Building Bazley's bound for ¹Σ⁺, ³Σ⁺ and ³Π in Li₂⁴⁺ beside a charge −1 (line, R = 0.6 bohr)

Two electrons move in the continuum around fixed point charges: Li(1), Li(2) and X lie on a line in that order, with spacing R, where R = 0.6. In atomic units Ĥ = h₁ + h₂ + 1/r₁₂, with h = −∇²/2 − 3/r_Li(1) − 3/r_Li(2) + 1/r_X. Energies omit the Coulomb energy among the centres, −3/0.6 + 9/0.6 − 3/1.2 = 7.5. The point group is C∞v, of whose rotations about the z axis only multiples of 45° are used to sort the states. In each of the sectors ¹Σ⁺ (totally symmetric), ³Σ⁺ and ³Π (transforming like x), the levels are E₀ ≤ E₁ ≤ …, with each multiplet counted once. Which configurations carry the lower bound on E₀?

Bounds are rounded outwards (lower ones down, upper ones up). Gaps and percentages come from the printed numbers.

The states of h below −1.12 are counted by the eigenvalues above 1 of its Birman–Schwinger kernel. Expanding that in 1518 Sturmians, with a bound on the rest, shows that eigenvalue number 15 is at most 0.91, so there are only 14: 6×σ + 3×π + δ. Gaussian orbitals |i⟩ approximate those, and 6×σ + 3×π + δ more, marked °, allow for correlation. Bounds on their residuals prove h ≥ Σ eᵢ|i⟩⟨i| − 1.12(1 − P), where P projects on all 28. These are the main ones used below, with their radius about the centre of |charge|, their mean inverse distance from each kind of centre (which shows where they sit) and their e:

orbital | √⟨r²⟩ | ⟨1/r_Li(1)⟩ | ⟨1/r_Li(2)⟩ | ⟨1/r_X⟩ | e
1σ | 0.524 | 2.86 | 2.52 | 1.09 | −9.280
2σ | 0.784 | 2.02 | 2.24 | 1.22 | −4.601
1π | 1.14 | 1.16 | 1.10 | 0.79 | −3.115
3σ | 1.58 | 1.00 | 0.82 | 0.67 | −2.621
4σ | 2.2 | 0.68 | 0.73 | 0.54 | −1.700
2π | 2.3 | 0.58 | 0.58 | 0.51 | −1.436
3π | 2.6 | 0.53 | 0.51 | 0.48 | −1.361
6σ | 3.3 | 0.48 | 0.42 | 0.37 | −1.233
7σ° | 1.9 | 0.96 | 1.25 | 1.11 | −0.551
4π° | 2.4 | 0.72 | 0.72 | 0.58 | −0.486
8σ° | 2.5 | 0.81 | 0.72 | 0.60 | −0.312
5π° | 1.3 | 1.38 | 1.62 | 1.00 | 0.114
6π° | 0.89 | 2.42 | 1.66 | 0.88 | 4.261
11σ° | 0.85 | 3.58 | 1.96 | 0.97 | 5.794

Without repulsion a configuration has its bare energy, the sum of its e. A state with an electron outside P is only known to lie above −9.280 − 1.12 = −10.400, a ceiling on every bound from these orbitals. Bazley's projection restores part of the repulsion: by Cauchy–Schwarz, 1/r₁₂ is at least the operator that is (Q r₁₂ Q)⁻¹ on a set Q of configurations and 0 elsewhere, so that replacement lowers every level. A bound is set either by an eigenvalue of the matrix inside Q or by something left outside. Q starts from the lowest configuration. Each later step adds the lowest one outside if that holds the bound down, and otherwise the one that gains most at that step. The first few give a certificate: with their bare energies D on a diagonal and a rounded matrix M ≥ Q r₁₂ Q, completing squares in D + M⁻¹ − x leaves as many negative ones as there are eigenvalues below x. That is done with the exact M⁻¹ and shown rounded, without terms under 0.0005, and rounding M and x can leave it a little below the table's row for the same configurations. The conclusions use each table's last row, and not these short certificates.

¹Σ⁺ has 12·13/2 (σ⊗σ) + 6·7/2 (π⊗π) + 2·3/2 (δ⊗δ) = 102 configurations. From above, 256 correlated Gaussians give −16.5731, which leaves 1.9869 to recover from bare (1σ)².

added to Q | its bare energy | bound set by | E₀ ≥ | recovered
(1σ)² | −9.280 − 9.280 = −18.560 | Q's matrix | −16.973 | 79.9%
(2σ)² | −4.601 − 4.601 = −9.202 | Q's matrix | −16.935 | 81.8%
1σ 3σ | −9.280 − 2.621 = −11.901 | Q's matrix | −16.901 | 83.5%
1σ 11σ° | −9.280 + 5.794 = −3.486 | Q's matrix | −16.870 | 85.1%
1σ 8σ° | −9.280 − 0.312 = −9.592 | Q's matrix | −16.845 | 86.3%
1σ 6σ | −9.280 − 1.233 = −10.513 | Q's matrix | −16.812 | 88.0%
1π 6π° | −3.115 + 4.261 = 1.146 | Q's matrix | −16.803 | 88.4%
all 102 |  | Q's matrix | −16.667 | 95.3%

For the first three, with x = −16.905:

rows of M | rows of M⁻¹, to four decimals | diagonal of D + M⁻¹ − x
0.631  −0.126  −0.157 | 1.6659  0.2038  0.1624 | 0.0109
−0.126  0.960  0.088 | 0.2038  1.0722  −0.0416 | 8.7752
−0.157  0.088  1.500 | 0.1624  −0.0416  0.6861 | 5.6901

The quadratic form is about 8.775(v₂ + 0.023v₁ − 0.005v₃)² + 5.690(v₃ + 0.029v₁)² + 0.0015v₁². Outside Q nothing is below 1σ 2σ at −13.881, so E₀ ≥ −16.905, against the table's −16.901.

³Σ⁺ has 12·11/2 (σ⊗σ) + 6·5/2 (π⊗π) + 2·1/2 (δ⊗δ) = 82 configurations. From above, 256 correlated Gaussians give −12.6776, which leaves 1.2034 to recover from bare 1σ 2σ.

added to Q | its bare energy | bound set by | E₀ ≥ | recovered
1σ 2σ | −9.280 − 4.601 = −13.881 | Q's matrix | −12.823 | 87.9%
2σ 3σ | −4.601 − 2.621 = −7.222 | Q's matrix | −12.808 | 89.2%
1σ 4σ | −9.280 − 1.700 = −10.980 | Q's matrix | −12.797 | 90.1%
1σ 7σ° | −9.280 − 0.551 = −9.831 | Q's matrix | −12.781 | 91.4%
2σ 11σ° | −4.601 + 5.794 = 1.193 | Q's matrix | −12.768 | 92.5%
2σ 8σ° | −4.601 − 0.312 = −4.913 | Q's matrix | −12.761 | 93.1%
2σ 6σ | −4.601 − 1.233 = −5.834 | Q's matrix | −12.753 | 93.7%
all 82 |  | Q's matrix | −12.694 | 98.6%

For the first three, with x = −12.798:

rows of M | rows of M⁻¹, to four decimals | diagonal of D + M⁻¹ − x
0.945  −0.154  −0.168 | 1.0886  0.0957  0.0833 | 0.0056
−0.154  1.650  0.116 | 0.0957  0.6169  −0.0269 | 6.1929
−0.168  0.116  2.061 | 0.0833  −0.0269  0.4935 | 2.3115

The quadratic form is about 6.193(v₂ + 0.015v₁ − 0.004v₃)² + 2.311(v₃ + 0.036v₁)² + 0.0011v₁². Outside Q nothing is below 1σ 3σ at −11.901, so E₀ ≥ −12.798, against the table's −12.797.

³Π has 12·6 (σ⊗π) + 6·2 (π⊗δ) = 84 configurations. From above, 256 correlated Gaussians give −11.4343, which leaves 0.9607 to recover from bare 1σ 1π.

added to Q | its bare energy | bound set by | E₀ ≥ | recovered
1σ 1π | −9.280 − 3.115 = −12.395 | Q's matrix | −11.546 | 88.4%
1σ 3π | −9.280 − 1.361 = −10.641 | Q's matrix | −11.531 | 89.9%
1σ 4π° | −9.280 − 0.486 = −9.766 | Q's matrix | −11.513 | 91.8%
1π 3σ | −3.115 − 2.621 = −5.736 | Q's matrix | −11.504 | 92.7%
1σ 6π° | −9.280 + 4.261 = −5.019 | Q's matrix | −11.496 | 93.6%
1σ 2π | −9.280 − 1.436 = −10.716 | Q's matrix | −11.490 | 94.2%
2σ 5π° | −4.601 + 0.114 = −4.487 | Q's matrix | −11.486 | 94.6%
all 84 |  | Q's matrix | −11.445 | 98.9%

For the first three, with x = −11.514:

rows of M | rows of M⁻¹, to four decimals | diagonal of D + M⁻¹ − x
1.178  −0.268  −0.195 | 0.9003  0.1334  0.1274 | 0.0193
−0.268  2.510  −0.734 | 0.1334  0.4624  0.1702 | 1.3354
−0.195  −0.734  2.147 | 0.1274  0.1702  0.5355 | 2.2835

The quadratic form is about 2.284(v₃ + 0.056v₁ + 0.075v₂)² + 1.323(v₂ + 0.094v₁)² + 0.0006v₁². Outside Q nothing is below 1σ 2π at −10.716, so E₀ ≥ −11.514, against the table's −11.513.

Taking out of the full Q every configuration with an orbital of one symmetry lowers the bounds by:

orbitals | ¹Σ⁺ | ³Σ⁺ | ³Π
σ | 1.893 (to bare (1σ)²) | 1.187 (to bare 1σ 2σ) | 0.950 (to bare 1σ 1π)
π | 0.064 | 0.013 | 0.950 (to bare 1σ 1π)
δ | 0.001 | under 0.001 | 0.012

The full bounds took 17 s. In the vector that attains each (uncertified), the slack comes from the projected repulsion and from replacing h by e. Those two parts reach from the unrounded bound up to that vector's own true energy, and so need not add up to the gap to the Gaussians' upper bound. That gap is also given relative to the ionization energy (the ion's ground energy, from a separate trial function, less this level's upper bound: −9.279 + 16.573 = 7.294 for ¹Σ⁺, −9.279 + 12.677 = 3.398 for ³Σ⁺, −9.279 + 11.434 = 2.155 for ³Π).

sector | leading weights | true − projected repulsion | ⟨h₁ + h₂⟩ − bare | gap
¹Σ⁺ | (1σ)² 0.992, 1σ 3σ 0.0031, (2σ)² 0.0012 | 1.9245 − 1.8268 = 0.0977 | 0.0038 | 0.0939 (1.3%)
³Σ⁺ | 1σ 2σ 0.992, 1σ 4σ 0.0035, 1σ 7σ° 0.0013 | 1.1691 − 1.1551 = 0.0140 | 0.0056 | 0.0164 (0.48%)
³Π | 1σ 1π 0.977, 1σ 3π 0.012, 1σ 2π 0.0046 | 0.9095 − 0.9011 = 0.0084 | 0.0050 | 0.0107 (0.50%)